Two-dimensional LiBe⁶⁺ at a bond length of 1, odd in x: a lower bound from the local energy, built term by term

An electron moves in the xz plane around two fixed nuclei on the z axis: A, of charge 4, at z = −0.5, and B, of charge 3, at z = 0.5. Its distances are a from A and b from B. E is the lowest level that is odd in x. In atomic units, without the constant Coulomb energy between A and B,
  H = −∇²/2 + V, with V = −4/a − 3/b.
A large variational calculation gives E ≈ −6.61277 (computed), and the continuum for this symmetry starts at 0. The task is to prove a lower bound without a basis set.

The configurations are |a − b| ≤ 1 ≤ a + b. Let c = (a² + b² − 1)/(2ab), the cosine of the angle between the directions to A and B. The lowest state is unique and has no nodes beyond those that its symmetry forces, so it is χ times a function of a and b, where χ = x. As ∇²χ = 0, ∇²(χf) = χΔf, where Δf = ∇²f + 2∇χ·∇f/χ. Then
  |∇a|² = 1, |∇b|² = 1, ∇a·∇b = c, Δa = 3/a, Δb = 3/b.

The local energy of φ = χ exp(−S) is
  W = Hφ/φ = V + ΔS/2 − |∇S|²/2.
For any state ψ of this form, integration by parts gives ⟨ψ|H − W|ψ⟩ = ∫|∇ψ − ψ∇φ/φ|²/2 ≥ 0, so E ≥ inf W (Barta's inequality). Here S must be finite inside the region. It may have cusps, but no kink across a line, which would add a delta function to W. W is concave in the coefficients of S, so optimizing them is a convex problem with one constraint for each configuration, and only a few constraints are active. Adding a multiple of f to S changes W at the rate Δf/2 − ∇S·∇f. It can raise the best bound by at most its coefficient times the sum of these rates, weighted by the active constraints' Lagrange multipliers. Limits are for ε → 0⁺. Where W diverges, the constraint is that its leading coefficient is not negative, and the rates are those of that coefficient. The rates use the printed coefficients. Multipliers and optimized values are only computed. The multipliers add up to 1, apart from those where W diverges, and negligible ones are left out. “Proved” means that W ≥ the bound, with its denominators cleared, was verified rigorously for all configurations by Bernstein subdivision. Proved bounds are rounded down, and the gaps and their percentages come from the bounds and E as printed.

Start with S = αa + βb, for which
  W = (3α − 8)/(2a) + 3(β − 2)/(2b) − α²/2 − β²/2 − αβc.
With β = 2 and α = 2.7, E ≥ −11.1 is proved, which leaves a gap of 4.5 to the computed E.
At the optimum, the active constraints are:
  (1) a = 1, b = 2 (on the axis, on the side of A): W = −α²/2 − αβ − β²/2 + 3α/2 + 3β/4 − 11/2, multiplier 1
  (2) a = 1 + ε, b = ε (at B): εW → 3β/2 − 3, multiplier 2.6
  (3) a = ε, b = 1 + ε (at A): εW → 3α/2 − 4, multiplier 2.1
Constraint (1) lies on a = b − 1, where
  W = 3(β − 2)/(2b) − (α + β)²/2 + (3α − 8)/(2(b − 1)).

Each new term comes from a scan of simple ones, with constants sized from the variational wave function. Every candidate in turn is added, with all the coefficients roughly optimized, and one is picked by how much of the gap it closes, with a penalty for a long Δf. The other candidates shown are sampled afterwards, favouring those that gain, but leaving out any that beat it or nearly tie. Pairs of the candidates shown are tried too, though some may be skipped. A pair is kept only if it looks clearly better than those tried that include the term picked and have no tiny coefficient. The search also tries dropping a term that it added earlier, or changing any constant in it. These tries are reported only when they are adopted.

Round 1. About 60 candidates are tried for a term γf, including these:
  f = a², Δf = 8. It makes ε²W → −2γ² at a = 1/ε + 1, b = 1/ε, so γ = 0.
  f = ln(3 + a − b), Δf = 3/(a(3 + a − b)) − 3/(b(3 + a − b)) + 2(c − 1)/(3 + a − b)².
  f = ln(0.3 + b²), Δf = 8/(0.3 + b²) − 4b²/(0.3 + b²)².
  f = (a − b)², Δf = 16 − 6a/b − 6b/a − 4c.
One more from the sample is left out, because its weighted sum of rates is unreliable.
With all the coefficients optimized again:
  f | rates at (1), (2), (3) | weighted sum | best γ | bound
  ln(3 + a − b) | 0.38, −0.38, 0.75 | 0.97 | 7.2 | −7.2
  ln(0.3 + b²) | −3.9, 0, 0 | −3.9 | no gain (meaning under about 1% of what is left to gain)
  (a − b)² | −1.5, −3, −3 | −16 | −0.41 | −6.9
Keep (a − b)², so that S = αa + βb + γ(a − b)².
With γ = −0.41, β = 1.24 and α = 2.09, E ≥ −6.87 is proved, which leaves a gap of 0.26.
At the optimum, the active constraints are:
  (1) a = 0.495, b = 1.051 (on the side of A): multiplier 0.91
  (2) a = 1.27, b = 0.27 (on the axis, on the side of B): multiplier 0.09
Constraint (2) lies on a = 1 + b, where
  W = 3(β − 2γ − 2)/(2b) − (α + β)²/2 + (3α + 6γ − 8)/(2(1 + b)).

Round 2. About 60 candidates are tried for a term δf, including these:
  f = ln(5 + a² + b²), Δf = 4(21 + 2a² + 2b²)/(5 + a² + b²)².
  f = (a − b)⁵, Δf = 15(a − b)⁴/a − 15(a − b)⁴/b + 40(1 − c)(a − b)³.
  f = ab, Δf = 3a/b + 3b/a + 2c. It makes ε²W → −2δ² at a = 1/ε + 1, b = 1/ε, so δ = 0.
  f = a²/(1 + a), Δf = 8/(1 + a) − 7a/(1 + a)² + 2a²/(1 + a)³.
  f = ln(2 + a − b), Δf = 3/(a(2 + a − b)) − 3/(b(2 + a − b)) + 2(c − 1)/(2 + a − b)².
With all the coefficients optimized again:
  f | rates at (1), (2) | weighted sum | best δ | bound
  ln(5 + a² + b²) | 0.19, −0.44 | 0.13 | 0.70 | −6.777
  (a − b)⁵ | −2.1, −22 | −3.9 | −0.031 | −6.792
  a²/(1 + a) | 0.42, −1.6 | 0.24 | 0.37 | −6.798
  ln(2 + a − b) | −0.018, −1.5 | −0.15 | −0.88 | −6.753
Keep ln(2 + a − b), so that S = αa + βb + γ(a − b)² + δ ln(2 + a − b).
With δ = −0.9, γ = −0.533, β = 0.73 and α = 2.57, E ≥ −6.757 is proved, which leaves a gap of 0.14.
At the optimum, the active constraints are:
  (1) a = 0.57, b = 0.985 (on the side of A): multiplier 0.77
  (2) a = 1.17, b = 0.39 (on the side of B): multiplier 0.14
  (3) a = 0.28, b = 1.28 (on the axis, on the side of A): multiplier 0.09

Round 3. About 60 candidates are tried for a term ηf, including these:
  f = ln(a + b), Δf = 3/(a(a + b)) + 3/(b(a + b)) − 2(1 + c)/(a + b)².
  f = ln(a² + b²), Δf = 4(1 + 2a² + 2b²)/(a² + b²)².
  f = ab/(5 + a + b), Δf = 3a/(b(5 + a + b)) + 3b/(a(5 + a + b)) + 2c/(5 + a + b) − a(5 + 2c)/(5 + a + b)² − b(5 + 2c)/(5 + a + b)² + 4ab(1 + c)/(5 + a + b)³.
  f = ln(2 + a), Δf = 3/(a(2 + a)) − 1/(2 + a)².
With all the coefficients optimized again:
  f | rates at (1), (2), (3) | weighted sum | best η | bound
  ln(a + b) | −0.53, −0.68, −0.87 | −0.58 | −0.16 | −6.667
  ln(a² + b²) | −0.35, −1.7, −3.0 | −0.78 | −0.062 | −6.714
  ab/(5 + a + b) | −0.0039, 0.17, 0.40 | 0.057 | 1.2 | −6.683
  ln(2 + a) | −0.090, −0.43, 0.81 | −0.057 | −0.85 | −6.726
Keep ln(a + b), so that S = αa + βb + γ(a − b)² + δ ln(2 + a − b) + η ln(a + b).
With η = −0.16, δ = −0.9, γ = −0.529, β = 0.83 and α = 2.67, E ≥ −6.669 is proved, which leaves a gap of 0.056.
At the optimum, the active constraints are:
  (1) a = 0.67, b = 1.08 (on the side of A): multiplier 0.93
  (2) a = 0.89, b = 0.11 (between A and B, on the side of B): multiplier 0.03
  (3) a = 0.3, b = 0.7 (between A and B, on the side of A): multiplier 0.03
  (4) a = 0.4, b = 1.4 (on the axis, on the side of A): multiplier 0.009
  (5) a = 1.3, b = 0.5 (on the side of B): multiplier 0.001
  (6) a = ε, b = 1 + ε (at A): εW → 3α/2 − 3γ + 3δ/2 + 3η/2 − 4, multiplier 0.25
Constraint (2) lies on a = 0.5 + 0.5ℓ, b = 0.5 − 0.5ℓ for some ℓ, where
  W = 4γ + (3α + 3η − 8)/(1 + ℓ) + 6γℓ/(1 + ℓ) + 3δ/((1 + ℓ)(2 + ℓ)) + 3(β + η − 2)/(1 − ℓ) − 6γℓ/(1 − ℓ) − 3δ/((1 − ℓ)(2 + ℓ)) − 2δ/(2 + ℓ)² − (α − β + 4γℓ + 2δ/(2 + ℓ))²/2.

Round 4. About 60 candidates are tried for a term ζf, including these:
  f = (a − b)⁶, Δf = 18(a − b)⁵/a − 18(a − b)⁵/b + 60(1 − c)(a − b)⁴.
  f = ln(5 + a² + b²).
  f = ln(1.3 + a − b), Δf = 3/(a(1.3 + a − b)) − 3/(b(1.3 + a − b)) + 2(c − 1)/(1.3 + a − b)².
  f = (a − b)⁴, Δf = 12(a − b)³/a − 12(a − b)³/b + 24(1 − c)(a − b)².
With all the coefficients optimized again:
  f | rates at (1), (2), (3), (4), (5), (6) | weighted sum | best ζ | bound
  (a − b)⁶ | 0.49, 3.1, 1.6, −16, 0.043, −9 | −1.8 | −0.018 | −6.645
  ln(5 + a² + b²) | −0.087, 1.5, 1.6, −0.68, −0.44, 0 | 0.0055 | no gain
  ln(1.3 + a − b) | −0.79, −5.8, −2.8, 8.9, −0.88, 5 | 0.34 | 0.13 | −6.642
  (a − b)⁴ | 1.2, −6.3, 3.9, −11, −1.4, −6 | −0.56 | −0.012 | −6.664
Keep ln(1.3 + a − b), so that S = αa + βb + γ(a − b)² + δ ln(2 + a − b) + η ln(a + b) + ζ ln(1.3 + a − b).
With ζ = 0.13, η = −0.16, δ = −1.8, γ = −0.608, β = 0.479 and α = 3.009, E ≥ −6.644 is proved, which leaves a gap of 0.031.
At the optimum, the active constraints are:
  (1) a = 0.7, b = 1.05 (on the side of A): multiplier 0.7393
  (2) a = 1.18, b = 0.58 (on the side of B): multiplier 0.2
  (3) a = 0.065, b = 0.935 (between A and B, on the side of A): multiplier 0.03
  (4) a = 0.8, b = 0.2 (between A and B, on the side of B): multiplier 0.03
  (5) a = 0.45, b = 1.32 (on the side of A): multiplier 0.0007

Round 5. About 55 candidates are tried for a term κf, including these:
  f = ab/(5 + a + b).
  f = 1/(a + b), Δf = −3/(a(a + b)²) − 3/(b(a + b)²) + 4(1 + c)/(a + b)³.
  f = ln(0.2 + a²), Δf = 8/(0.2 + a²) − 4a²/(0.2 + a²)².
  f = (a − b)⁵.
  f = ln(0.5 + a²), Δf = 8/(0.5 + a²) − 4a²/(0.5 + a²)².
With all the coefficients optimized again:
  f | rates at (1), (2), (3), (4), (5) | weighted sum | best κ | bound
  ab/(5 + a + b) | −0.11, −0.058, 3.1, 0.84, −0.0038 | 0.025 | 0.80 | −6.6342
  1/(a + b) | 0.87, 0.95, −25, −9.4, 1.1 | −0.20 | −0.096 | −6.6267
  ln(0.2 + a²) | −1.9, −2.3, 18, 3.3, 0.33 | −1.2 | no gain
  (a − b)⁵ | −0.52, 1.2, 23, 5.2, 2.4 | 0.70 | 0.014 | −6.6334
  ln(0.5 + a²) | −0.86, −1.8, 7.4, 2.8, 0.80 | −0.69 | no gain
Keep 1/(a + b), so that S = αa + βb + γ(a − b)² + δ ln(2 + a − b) + η ln(a + b) + ζ ln(1.3 + a − b) + κ/(a + b).
With κ = −0.1, ζ = 0.13, η = −0.31, δ = −1.76, γ = −0.5998, β = 0.5548 and α = 3.0427, E ≥ −6.6274 is proved, which leaves a gap of 0.015.
At the optimum, the active constraints are:
  (1) a = 0.86, b = 1.21 (on the side of A): multiplier 0.43
  (2) a = 0.44, b = 0.792 (on the side of A): multiplier 0.21
  (3) a = 1.33, b = 0.73 (on the side of B): multiplier 0.18
  (4) a = 0.18, b = 1.046 (on the side of A): multiplier 0.1
  (5) a = 0.91, b = 0.31 (on the side of B): multiplier 0.08

Round 6. About 55 candidates are tried for a term νf, including these:
  f = a². It makes ε²W → −2ν² at a = 1/ε + 1, b = 1/ε, so ν = 0.
  f = (a − b)⁵.
  f = a/(0.3 + b), Δf = 3/(a(0.3 + b)) − 3a/(b(0.3 + b)²) − 2c/(0.3 + b)² + 2a/(0.3 + b)³.
  f = (a − b)²/(0.3 + (a − b)²), Δf = 180(1 − 14a² + 28ab − 14b²)/(ab(3 + 10a² − 20ab + 10b²)³).
  f = ln(a² + b²).
One more from the sample is left out, because its weighted sum of rates is unreliable.
With all the coefficients optimized again:
  f | rates at (1), (2), (3), (4), (5) | weighted sum | best ν | bound
  (a − b)⁵ | −0.37, −1.1, 0.86, 6.9, 3.0 | 0.69 | 0.014 | −6.6179
  a/(0.3 + b) | −0.39, 1.1, −0.044, 4.0, −3.2 | 0.20 | no gain
  (a − b)²/(0.3 + (a − b)²) | −0.092, −0.32, −1.3, −3.3, −4.3 | −1.0 | −0.0038 | −6.6245
  ln(a² + b²) | −2.6, 5.0, −2.9, 1.5, 3.1 | −0.19 | no gain
Keep (a − b)⁵, so that S = αa + βb + γ(a − b)² + δ ln(2 + a − b) + η ln(a + b) + ζ ln(1.3 + a − b) + κ/(a + b) + ν(a − b)⁵.
With ν = 0.014, κ = −0.1, ζ = 0.09, η = −0.312, δ = −1.766, γ = −0.61093, β = 0.5134 and α = 3.083, E ≥ −6.6182 is proved, which leaves a gap of 0.0054.

In all, S = 3.083a + 0.5134b − 0.61093(a − b)² − 1.766 ln(2 + a − b) − 0.312 ln(a + b) + 0.09 ln(1.3 + a − b) − 0.1/(a + b) + 0.014(a − b)⁵
gives E ≥ −6.6182. The gap is 0.12% of the first one, and 0.082% of the binding energy. Optimized, all the terms give −6.6179, and leaving out one that was added earlier would give:
  without (a − b)²: −6.83
  without ln(2 + a − b): −6.689
  without ln(a + b): −6.653
  without ln(1.3 + a − b): −6.640
  without 1/(a + b): −6.633